A two-dimensional exciton moving across a magnetic field

An electron and a hole with mass ratio m_h/m_e = 4 have pseudomomentum K = 2 across a field B = 1, which puts their guiding centres K/B = 2 apart. In units with reduced mass and Coulomb coupling 1, their relative motion has H = ½(p + A)² + 0.08(x − 2)² + 0.08y² − 1/r, with A = (−0.3y, 0.3x). Enclose E, the lowest level, in the 2D continuum.

Bounds, including intermediate ones, are rounded outwards (lower ones down, upper ones up), and each ε up to which W ≥ 0 is proved is rounded down. Gaps and percentages come from the printed numbers.

Expanded, H = H₀ − 1/r with H₀ = ½p² + 0.125r² − 0.32x + 0.3L_z + 0.32. Its normal modes have Ω⁴ − 0.68Ω² + 0.0256 = 0, or Ω = 0.2 and 0.8. So its spectrum starts at E₀ = 0.5.

By the diamagnetic inequality, 0.495(p + A)² − 1/r ≥ −2/0.99. The rest of H is at least 0.040, so E ≥ −1.981. Giving 0.265p² to the attraction puts its level n = 1/2 at −2/0.53. Then H₀ − 0.265p² has Ω⁴ − 0.415Ω² + 7.563e-4 = 0, or Ω = 0.04278 and 0.6428; and a classical minimum of −0.5551, so it's at least −0.213. Together, E ≥ −3.987. From above, the trial function e^(−λr) with n, m = 1/2, 0 has ⟨H⟩ = 0.5λ² − 2λ + 0.32 + 0.1875/λ², and λ = 2 gives E ≤ −1.633.

To prove E ≥ ε, show that H − ε has no negative eigenvalue. For a share t of the kinetic energy, write H − ε = [t(p² + λ²)/2 − 1/r] + W. The bracket is diagonal in the Sturmians, which are Coulomb functions with the common exponent λ and ⟨1/r⟩ = 1. Its entries are tλn − 1, with n = radial nodes + |m| + ½, so only the first few are negative. If W ≥ 0, then W ≥ WP(PWP)⁻¹PW for any projector P (Aronszajn), and with P on a few Sturmians that leaves a finite matrix. For one function φ, with w = ⟨s, Wφ⟩ on each Sturmian s, the determinant changes sign, so that one negative eigenvalue is lifted, if ⟨φ, Wφ⟩ + Σw²/(tλn − 1) < 0. Sturmians left out of a table have w = 0.

Take t = 0.56, λ = 2 and ε = −1.669. Then H₀ − 0.28p² has Ω⁴ − 0.4Ω² + 0.0004 = 0, or Ω = 0.031662 and 0.63166; and a classical minimum of −0.8064, so it's at least −0.47474. That is at least ε + tλ²/2 = −0.549, so W ≥ 0. For the single Sturmian φ with n, m = 1/2, 0, which L_z annihilates,
  Wφ = [0.44/r − 0.011 + 0.125r² − 0.32x]φ.
The table has each operator's element between s and φ at λ = 1. By scaling, w is their sum with the weights −0.011/2 = −0.0055, 0.125/2³ = 0.015625 and −0.32/2² = −0.08, plus 0.44 for s = φ.
s (n, m) | overlap | r² | x | w | tλn − 1 | w²/(tλn − 1)
1/2, 0 | 1/2 | 3/4 | 0 | 0.44897 | −0.44 | −0.45812
3/2, 0 | −1/2 | −9/4 | 0 | −0.032406 | 0.68 | 0.00154
3/2, 1 | 0 | 0 | 3√2/8 | −0.042426 | 0.68 | 0.00265
3/2, −1 | 0 | 0 | 3√2/8 | −0.042426 | 0.68 | 0.00265
5/2, 0 | 0 | 9/4 | 0 | 0.035156 | 1.8 | 6.87e-4
5/2, 1 | 0 | 0 | −√6/8 | 0.024495 | 1.8 | 3.33e-4
5/2, −1 | 0 | 0 | −√6/8 | 0.024495 | 1.8 | 3.33e-4
7/2, 0 | 0 | −3/4 | 0 | −0.011719 | 2.92 | 4.70e-5
The last column and ⟨φ, Wφ⟩ = 0.44897 add up to −9.1e-4 < 0. That lifts the bracket's only negative entry, so E ≥ −1.669.

A mixture φ = Σ c·s does better, at t = 0.5, λ = 2.5 and ε = −1.66. Then H₀ − 0.25p² has Ω⁴ − 0.43Ω² + 0.001225 = 0, or Ω = 0.0535534 and 0.653553; and a classical minimum of −72/175, so it's at least −0.057876. That covers ε + tλ²/2 = −0.0975. With ⟨X⟩ for ⟨s, Xφ⟩ at λ = 2.5,
  w = ⟨s, Wφ⟩ = 1.25·n·c − 1.145⟨1⟩ + 0.125⟨r²⟩ − 0.32⟨x⟩, as L_z annihilates φ.
s (n, m) | c | ⟨1⟩ | ⟨r²⟩ | ⟨x⟩ | w | tλn − 1 | w²/(tλn − 1)
1/2, 0 | 10 | 2.200 | 0.6240 | 0 | 3.809 | −0.375 | −38.69
3/2, 0 | −1 | −2.600 | −2.064 | 0 | 0.8440 | 0.875 | 0.8141
3/2, 1 | 0 | 0 | 0 | 1.103 | −0.3530 | 0.875 | 0.14
3/2, −1 | 0 | 0 | 0 | 1.103 | −0.3530 | 0.875 | 0.14
5/2, 0 | 0 | 0.4000 | 2.448 | 0 | −0.1520 | 2.125 | 0.011
5/2, 1 | 0 | 0 | 0 | −0.8328 | 0.2665 | 2.125 | 0.033
5/2, −1 | 0 | 0 | 0 | −0.8328 | 0.2665 | 2.125 | 0.033
7/2, 0 | 0 | 0 | −1.200 | 0 | −0.1500 | 3.375 | 0.0067
7/2, 1 | 0 | 0 | 0 | 0.1386 | −0.04435 | 3.375 | 5.8e-4
7/2, −1 | 0 | 0 | 0 | 0.1386 | −0.04435 | 3.375 | 5.8e-4
9/2, 0 | 0 | 0 | 0.1920 | 0 | 0.02400 | 4.625 | 1.2e-4
Here Σ cw = 37.25 and the last column sums to −37.51. Their total is negative, so E ≥ −1.66.

Now P takes all Sturmians with n ≤ N. The upper bound is Rayleigh–Ritz's in the same shells, with its own λ, and both are checked in interval arithmetic.
N | functions | λ | t | lower | upper | gap/binding | seconds, given λ
1/2 | 1 | 2.1 | 0.55 | −1.657 | −1.6331 | 0.011 | 0.02
3/2 | 4 | 1.8 | 0.57 | −1.64286 | −1.64188 | 4.6e-4 | 0.03
5/2 | 9 | 2.5 | 0.5 | −1.64241 | −1.642180 | 1.1e-4 | 0.03
9/2 | 25 | 2.5 | 0.5 | −1.6422697 | −1.6422677 | 9.3e-7 | 0.03
The binding energy obeys 2.1422677 ≤ E₀ − E ≤ 2.1422697, and relative gaps use its lower end. The earlier lower bounds fall short of the best upper one by 16% (diamagnetic inequality), 109% (shared kinetic energy), 1.2% (one-function projection) and 0.83% (mixture).

Perturbation theory from −2 adds 0.366875 at first order, and −0.002426 (|m| = 0) and −0.0084 (|m| = 1) at second order. Its total, −1.64395, is below the best lower bound by 0.078% of the binding energy.

At N = 5/2 and λ = 2.5, a small t leaves more Sturmians with tλn < 1, and a large t makes W ≥ 0 fail sooner:
t | 1/(tλ) | W ≥ 0 is proved up to ε = | lower
0.05 | 8.00 | 0.321 | none found
0.1 | 4.00 | 0.140 | none found
0.3 | 1.33 | −0.621 | −1.64270
0.5 | 0.800 | −1.621 | −1.64241
0.56 | 0.714 | −2.225 | −2.225

The best Ritz function's moments (uncertified), with the first trial's in brackets, are ⟨1/r⟩ ≈ 4.06 (4.00), ⟨x²⟩ ≈ 0.180 (0.188), ⟨y²⟩ ≈ 0.174 (0.188), ⟨x⟩ ≈ 0.0451 (0) and ⟨L_z⟩ ≈ −8.14e-4 (0). The weights of abs(m) = 0, 1 and 2 are 0.9968, 0.0031 and 1.7e-5.

Varying K/B, which leaves E₀ the same:
K/B | binding at least | at most
0.2 | 2.4520 | 2.4521
1.2 | 2.3424 | 2.3425
2 | 2.1422 | 2.1423
2.6 | 1.9265 | 1.9266

The lowest level of H + gx is concave in g, and its slope is the mean ⟨x⟩. So the chords between lower bounds at ±g and E ≤ −1.6422677 enclose that mean.
g | lower at g | lower at −g | mean ≥ | ≤
0.1 | −1.6384942 | −1.6475463 | 0.037 | 0.053
0.01 | −1.6418261 | −1.6427283 | 0.0441 | 0.0461
0.001 | −1.6422247 | −1.6423149 | 0.0430 | 0.0472
The exciton's velocity is dE/dK = 0.16·(2 − ⟨x⟩), so 0.31262 ≤ dE/dK ≤ 0.31295, against 0.32 without the field.